Sums of squares for a spin-½ chain with XXZ, ZXX and YY terms

Each site n ∈ ℤ has a spin ½, with Pauli matrices Xₙ, Yₙ, Zₙ, and

H = Σₙ [−XₙXₙ₊₁Zₙ₊₂ − ZₙXₙ₊₁Xₙ₊₂ + 0.5 YₙYₙ₊₁].

Bound the ground-state energy per site, e, by writing H as a constant plus squares.

Bounds are rounded outwards (lower ones down, upper ones up). Gaps come from the printed numbers, unless stated otherwise.

Term by term, e ≥ −2.5. Anticommuting terms do better, with a term shared among its translates where that helps: (−(1/3)X₁X₂Z₃ − (1/3)X₂X₃Z₄ − (1/3)X₃X₄Z₅)² = 1/3 and (−(1/3)Z₁X₂X₃ − (1/3)Z₂X₃X₄ − (1/3)Z₃X₄X₅)² = 1/3, which leaves 0.5Y₁Y₂, so e ≥ −0.5 − √(1/3) − √(1/3) ≥ −1.655.

A square A†A has a nonnegative mean, and a Pauli string's lies in [−1, 1]. Write ≃ for equality once summed over translates.
A = 10 + 3Y₁Y₂ − 4Y₂Y₃ + 3Y₃Y₄ − 3X₁X₂Z₃ − 4Z₁X₂X₃ − 4X₂X₃Z₄ − 3Z₂X₃X₄ has A†A = 184 + 60Y₁Y₂ − 80Y₂Y₃ + 60Y₃Y₄ + 32Z₁Z₄ − 60X₁X₂Z₃ − 80Z₁X₂X₃ − 14Z₁Z₂Z₃ − 80X₂X₃Z₄ − 60Z₂X₃X₄ − 14Z₂Z₃Z₄ + 18X₁Y₂Y₃X₄ + 18Y₁Y₂Y₃Y₄ ≃ 184 + 40Y₁Y₂ + 32Z₁Z₄ − 140X₁X₂Z₃ − 140Z₁X₂X₃ − 28Z₁Z₂Z₃ + 18X₁Y₂Y₃X₄ + 18Y₁Y₂Y₃Y₄.
B = 12Z₁ − 12Z₄ − 8iX₁Y₂ + 8iY₃X₄ − 9iY₁X₂Z₃ + 9iZ₂X₃Y₄ has B†B = 578 + 192Y₁Y₂ + 192Y₃Y₄ − 288Z₁Z₄ − 216X₁X₂Z₃ + 144Z₁Z₂Z₃ − 216Z₂X₃X₄ + 144Z₂Z₃Z₄ − 128X₁Y₂Y₃X₄ − 162Y₁Y₂Y₃Y₄ ≃ 578 + 384Y₁Y₂ − 288Z₁Z₄ − 216X₁X₂Z₃ − 216Z₁X₂X₃ + 288Z₁Z₂Z₃ − 128X₁Y₂Y₃X₄ − 162Y₁Y₂Y₃Y₄.
The summand of H is then ≃ 0.00612 A†A + 0.00066 B†B − 1.50756 + 0.00176 Y₁Y₂ − 0.00576 Z₁Z₄ − 0.00064 X₁X₂Z₃ − 0.00064 Z₁X₂X₃ − 0.01872 Z₁Z₂Z₃ − 0.02568 X₁Y₂Y₃X₄ − 0.00324 Y₁Y₂Y₃Y₄, so e ≥ −1.564, after subtracting the sizes of the leftover strings.

A better choice:
C = 6 + 2Y₃Y₄ − 2X₁X₂Z₃ − 2Z₁X₂X₃ − X₂X₃Z₄ − Z₂X₃X₄ − X₃X₄Z₅ − Z₃X₄X₅ has C†C = 52 + 24Y₃Y₄ + 8Y₁Y₃ + 2Y₂Y₄ + 2Y₃Y₅ + 4Z₁Z₄ + 2Z₂Z₅ − 24X₁X₂Z₃ − 24Z₁X₂X₃ − 12X₂X₃Z₄ − 4X₂Z₃X₄ − 12Z₂X₃X₄ + 4Z₂Z₃Z₄ − 12X₃X₄Z₅ − 4X₃Z₄X₅ − 12Z₃X₄X₅ + 4Z₃Z₄Z₅ + 4X₁Y₂Y₃X₄ + 2X₂Y₃Y₄X₅ + 4X₁X₂X₄X₅ + 4Z₁X₂X₄Z₅ ≃ 52 + 24Y₁Y₂ + 12Y₁Y₃ + 6Z₁Z₄ − 48X₁X₂Z₃ − 8X₁Z₂X₃ − 48Z₁X₂X₃ + 8Z₁Z₂Z₃ + 6X₁Y₂Y₃X₄ + 4X₁X₂X₄X₅ + 4Z₁X₂X₄Z₅.
D = 5 + 3Y₁Y₂ − 3Y₂Y₃ − Y₁Y₃ − X₁X₂Z₃ − Z₁X₂X₃ − 3X₂X₃Z₄ − 3Z₂X₃X₄ has D†D = 64 + 36Y₁Y₂ − 36Y₂Y₃ − 26Y₁Y₃ + 18Y₂Y₄ + 6Z₁Z₄ − 8X₁X₂Z₃ − 8Z₁X₂X₃ − 30X₂X₃Z₄ + 18X₂Z₃X₄ − 30Z₂X₃X₄ − 18Z₂Z₃Z₄ + 6X₁Y₂Y₃X₄ ≃ 64 − 8Y₁Y₃ + 6Z₁Z₄ − 38X₁X₂Z₃ + 18X₁Z₂X₃ − 38Z₁X₂X₃ − 18Z₁Z₂Z₃ + 6X₁Y₂Y₃X₄.
E = 5 + 6Y₂Y₃ + 3Y₁Y₃ + X₂X₃Z₄ + Z₂X₃X₄ − 2X₃X₄Z₅ − 2Z₃X₄X₅ has E†E = 80 + 36Y₁Y₂ + 60Y₂Y₃ + 30Y₁Y₃ + 2Y₂Y₄ + 8Y₃Y₅ − 4Z₂Z₅ + 10X₂X₃Z₄ + 12X₂Z₃X₄ + 10Z₂X₃X₄ − 12Z₂Z₃Z₄ − 20X₃X₄Z₅ − 20Z₃X₄X₅ − 4X₂Y₃Y₄X₅ ≃ 80 + 96Y₁Y₂ + 40Y₁Y₃ − 4Z₁Z₄ − 10X₁X₂Z₃ + 12X₁Z₂X₃ − 10Z₁X₂X₃ − 12Z₁Z₂Z₃ − 4X₁Y₂Y₃X₄.
F = X₁X₂Z₃ − Z₁X₂X₃ + X₂X₃Z₄ − Z₂X₃X₄ + X₃X₄Z₅ − Z₃X₄X₅ has F†F = 6 − 2Y₁Y₃ − 2Y₂Y₄ − 2Y₃Y₅ − 2Z₁Z₄ − 2Z₂Z₅ − 2X₁Y₂Y₃X₄ − 2X₂Y₃Y₄X₅ − 2X₁X₂X₄X₅ − 2Z₁X₂X₄Z₅ ≃ 6 − 6Y₁Y₃ − 4Z₁Z₄ − 4X₁Y₂Y₃X₄ − 2X₁X₂X₄X₅ − 2Z₁X₂X₄Z₅.
The summand of H is then ≃ 0.0157 C†C + 0.0061 D†D + 0.0013 E†E + 0.031 F†F − 1.4968 − 0.0016 Y₁Y₂ − 0.0056 Y₁Y₃ − 0.0016 Z₁Z₄ − 0.0016 X₁X₂Z₃ + 0.0002 X₁Z₂X₃ − 0.0016 Z₁X₂X₃ − 0.0002 Z₁Z₂Z₃ − 0.0016 X₁Y₂Y₃X₄ − 0.0008 X₁X₂X₄X₅ − 0.0008 Z₁X₂X₄Z₅, so e ≥ −1.5124, after subtracting the sizes of the leftover strings.

Matrix-product states of bond dimension χ give e ≤ −1.151 (χ = 2), −1.254 (χ = 4), −1.288 (χ = 8), −1.296 (χ = 16) and −1.298 (χ = 32). From its unrounded means, the best has ⟨C†C⟩ = 5.6, ⟨D†D⟩ = 9.3, ⟨E†E⟩ = 9.6 and ⟨F†F⟩ = 1.46. With their weights these contribute 0.088 + 0.057 + 0.012 + 0.045 = 0.202 to its excess of about 0.214 over −1.5124, and the leftover strings the rest. The best product state found has −0.770, which puts the correlation energy at about 0.528. Gaps to −1.298 below are fractions of that.

A semidefinite program finds the best squares built from all strings, of limited length, in a window of sites, with leftover terms of H bounded by their size:

most factors | most sites spanned | window | strings | e ≥ | gap | time
1 | 1 | 4 | 13 | −2.5 | 228% | 0.01 s
1 | 1 | 12 | 37 | −2.5 | 228% | 0.01 s
2 | 2 | 4 | 40 | −1.768 | 89% | 0.02 s
2 | 2 | 10 | 112 | −1.645 | 66% | 0.04 s
2 | 3 | 6 | 100 | −1.523 | 43% | 0.03 s
3 | 3 | 4 | 112 | −1.50001 | 38% | 0.02 s
3 | 3 | 6 | 208 | −1.50001 | 38% | 0.06 s
2 | 3 | 10 | 184 | −1.475 | 34% | 0.06 s
3 | 3 | 8 | 304 | −1.404 | 20% | 0.2 s
3 | 3 | 12 | 496 | −1.376 | 15% | 1 s
3 | 4 | 6 | 397 | −1.50001 | 38% | 0.2 s
4 | 4 | 6 | 640 | −1.50001 | 38% | 0.7 s
4 | 4 | 8 | 1024 | −1.380 | 16% | 9 s

So −1.376 ≤ e ≤ −1.298. The lower bound comes from the row (3, 3, 12), by a separate certificate that is not printed. The row (3, 3, 8) falls from −1.404 to −1.408 when the squares may not use Xₙ anywhere, −1.408 without Zₙ, −1.408 without Yₙ, −1.407 without ZₙZₙ₊₁, −1.407 without XₙXₙ₊₁, −1.407 without ZₙXₙ₊₁ and −1.407 without XₙZₙ₊₁. Dropping XₙYₙ₊₁ alone widens its unrounded gap by under 2%. Other strings, which it uses no more than these, were not tested.

uncertified mean | best row's optimum | trial state
XₙXₙ₊₁Zₙ₊₂ | 0.529 | 0.488
ZₙXₙ₊₁Xₙ₊₂ | 0.529 | 0.488
YₙYₙ₊₁ | −0.636 | −0.643
YₙYₙ₊₂ | 0.358 | 0.355
ZₙZₙ₊₃ | 0.257 | 0.203
XₙZₙ₊₁Xₙ₊₂ | −0.511 | −0.478
ZₙZₙ₊₁Zₙ₊₂ | 0.492 | 0.479
XₙYₙ₊₁Yₙ₊₂Xₙ₊₃ | 0.248 | 0.203
XₙXₙ₊₁Xₙ₊₃Xₙ₊₄ | 0.240 | 0.198